A particle in a convex hexagon

The vertices are A(0, 0), B(2, 0), C(7, 1), D(9, 2), E(8, 3) and F(0, 3). Bound the lowest eigenvalue λ of the continuum −∇² with hard walls.

Bounds are rounded outwards (lower ones down, upper ones up), and mean energies are rounded up. Gaps and errors come from the printed bounds.

Each side has a linear function d that vanishes on it, and a point's distance from it is d/|∇d|.

side | function | length | value at (2, 3/2) | length/distance
AB | d₁ = y | 2 | 3/2 | 4/3
BC | d₂ = 5y + 2 − x | √26 | 15/2 | 52/15
CD | d₃ = 2y + 5 − x | √5 | 6 | 5/6
DE | d₄ = 11 − x − y | √2 | 15/2 | 4/15
EF | d₅ = 3 − y | 8 | 3/2 | 16/3
FA | d₆ = x | 3 | 2 | 3/2

The area is S = 21, the perimeter P = 21.749, and the last column adds up to Q = 12.733. As d₁ + d₅ = 3, the inradius is R ≤ 3/(1 + 1) ≤ 1.500. With j = 2.4048255… the first zero of J₀, the classical inequalities for convex regions give:

name | inequality | bound
Hersch | λ ≥ (π/2R)² | 1.096
Makai | λ ≥ (πP/4S)² | 0.6616
Faber–Krahn | λ ≥ πj²/S | 0.8651
Pólya–Szegő | λ ≤ j²Q/2S | 1.754
Pólya | λ ≤ (πP/2S)² | 2.647

Next, |∇ψ|² = (1/2)(∂xψ)² + (1/11)(∂xψ + 3∂yψ)² + (1/22)(3∂xψ − 2∂yψ)². The longest chords in these directions are 9×(1, 0) (between D and (0, 2)), 1×(1, 3) (between B and (3, 3)) and (17/13)×(3, −2) (between F and (51/13, 5/13)). On a chord t×v, the squared derivative along v costs at least π²/t², so λ ≥ π²(1/162 + 1/11 + 169/6358) ≥ 1.220.

Barta's bound is the infimum of −∇²φ/φ for a positive φ. With φ = d₁^0.2 d₂^0.8 d₃^0.2 d₅ d₆^0.8 that ratio is

0.16/d₁² + 4.16/d₂² + 0.8/d₃² + 0.16/d₆² − 1.6/(d₁d₂) − 0.16/(d₁d₃) + 0.4/(d₁d₅) − 3.52/(d₂d₃) + 8/(d₂d₅) + 1.28/(d₂d₆) + 0.8/(d₃d₅) + 0.32/(d₃d₆).

Exact Bernstein coefficients on 18 triangles show it to be at least 1.05. At (1.9, 1.4), where d = (1.4, 7.1, 5.9, 7.7, 1.6, 1.9), it is 1.058. This bound is below Hersch's.

Crouzeix–Raviart elements prove λ₂ ≥ 2.20, so Temple's bound is mean − variance/(2.20 − mean). The trial states are d₁d₂d₃d₄d₅d₆ times a polynomial. The mean energy and variance below belong to the polynomial that is best for Temple, and Rayleigh's upper bound has its own.

degree | terms | mean | variance | Temple | Rayleigh | gap/Rayleigh | time
0 | 1 | 2.189 | 4.32 | no bound | 2.189 | – | 9 ms
1 | 3 | 1.750 | 1.35 | no bound | 1.713 | – | 10 ms
2 | 6 | 1.668 | 1.27 | no bound | 1.614 | – | 10 ms
4 | 15 | 1.617 | 1.05 | no bound | 1.551 | – | 20 ms
6 | 28 | 1.639 | 0.686 | 0.416 | 1.536 | 73% | 30 ms
8 | 45 | 1.730 | 0.3957 | 0.888 | 1.5317 | 42% | 60 ms

Lehmann–Goerisch with 726 quintic finite-element functions gives 1.528040 ≤ λ ≤ 1.528042. Measured from the latter, Temple's error at degree 8 is about 170 times Rayleigh's. At B, with 168.7°, ψ grows as r^1.07, but these polynomials as r².